The magnetization curve of a spin-(½, 1) Heisenberg strip with two sites, one square and four pentagons per cell

Each cell n ∈ ℤ has spins aₙ and bₙ of lengths ½ and 1 (ħ = 1), and

H = H₀ − h Sᶻ_total, with H₀ = Σₙ [aₙ·aₙ₊₁ + aₙ·bₙ₊₁ + bₙ·aₙ₊₂ + bₙ·bₙ₊₂].

Bound M, the ground state's Sᶻ per cell, for h ≥ 0.

Bounds on energies, M and h are rounded outwards (lower ones down, upper ones up). Widths come from the printed bounds.

Let e(h) be the ground-state energy per cell. At h = 4.5, the translates of

K = a₂·a₃ + a₂·b₃ + b₁·a₃ + b₁·b₃ − 2.25 aᶻ₂ − 2.25 aᶻ₃ − 2.25 bᶻ₁ − 2.25 bᶻ₃

add up to H. The cluster also holds b₂, which this operator leaves free but the sectors count. The lowest sectors of K begin at −5 for total Sᶻ = 0 (26 states), −5.25 for 1 (22), −5.25 for 2 (13) and −5.25 for 3 (5). So e(4.5) ≥ −5.25.

Below, L ≤ e comes in the same way from clusters of up to nine spins, with optimized weights. These are separate certificates, which are not printed, and L(4.5) = −4.836 improves on the bound from K. A matrix-product state with ⟨H₀⟩ ≤ ε and magnetization m (both rounded safely) gives e ≤ U = ε − hm, rounded up. Reversing all spins shows that M ≥ 0 for h > 0. A ground state at h is a trial state at h′, so (h′ − h)M ≤ U(h) − L(h′), and the best h′ on each side gives the last column. A cluster certificate proves M = 1.5 for h > 5.519.

h | ε | m | U | L | proved M
0 | −2.3591 | 0.0002 | −2.3591 | −2.719 | within ±0.38
0.5 | −2.3409 | 0.0722 | −2.377 | −2.744 | 0 to 0.48
1 | −2.2833 | 0.1489 | −2.4322 | −2.818 | 0 to 0.59
1.5 | −2.1772 | 0.25 | −2.5522 | −2.94 | 0 to 0.70
2 | −1.8261 | 0.4529 | −2.7319 | −3.11 | 0.006 to 0.81
2.5 | −1.5154 | 0.5918 | −2.9949 | −3.333 | 0.12 to 0.91
3 | −1.1527 | 0.7237 | −3.3238 | −3.598 | 0.25 to 1.01
3.5 | −0.7149 | 0.8584 | −3.7193 | −3.935 | 0.40 to 1.12
4 | −0.1891 | 1 | −4.1891 | −4.353 | 0.59 to 1.21
4.5 | 0.3878 | 1.1341 | −4.7156 | −4.836 | 0.78 to 1.29
5 | 0.9317 | 1.25 | −5.3183 | −5.394 | 0.96 to 1.38
5.5 | 2.2501 | 1.5 | −5.9999 | −6.004 | 1.21 to 1.5
6 | 2.25 | 1.5 | −6.75 | −6.75 | 1.5

The trial magnetization rises at every step of this grid until it saturates.

At h = 3, the rows 1.5 and 4.5 give (−2.94 + 3.3238)/1.5 ≤ M ≤ (−3.3238 + 4.836)/1.5. That interval depends on the cluster (a run of sites in the order a₁, b₁, a₂, …) as follows.

best of up to three clusters of each length, by the sum of both L | L(1.5) | L(4.5) | M(3) | width, as a part of saturation | time
b₁…b₃ | −3.75001 | −5.25 | 0 to 1.29 | 86% | 0.1 s
a₁…b₃ | −3.651 | −5.182 | 0 to 1.24 | 83% | 0.2 s
b₁…b₄ | −3.438 | −5.1 | 0 to 1.19 | 79% | 0.2 s
a₁…b₄ | −3.29 | −5.029 | 0.02 to 1.14 | 75% | 1 s
first table (up to 9 spins) | −2.94 | −4.836 | 0.25 to 1.01 | 51% | 3 s

The rounded table can't prove an exactly flat plateau, but it limits how wide one can be. A state of magnetization M has ⟨H₀⟩ ≥ L + hM for every row of the first table. To be a ground state it must lie at or below every trial energy, which is possible only between the fields listed here for chosen values of M.

M | ⟨H₀⟩ ≥ | lowest h | highest h
0 | −2.719 | 0 | (−1.8261 + 2.719)/0.4529 ≤ 1.98
1/2 | −2.083 | (−2.083 + 2.3409)/(0.5 − 0.0722) ≥ 0.60 | (−0.1891 + 2.083)/(1 − 0.5) ≤ 3.79
1 | −0.336 | (−0.336 + 1.1527)/(1 − 0.7237) ≥ 2.95 | (0.9317 + 0.336)/(1.25 − 1) ≤ 5.08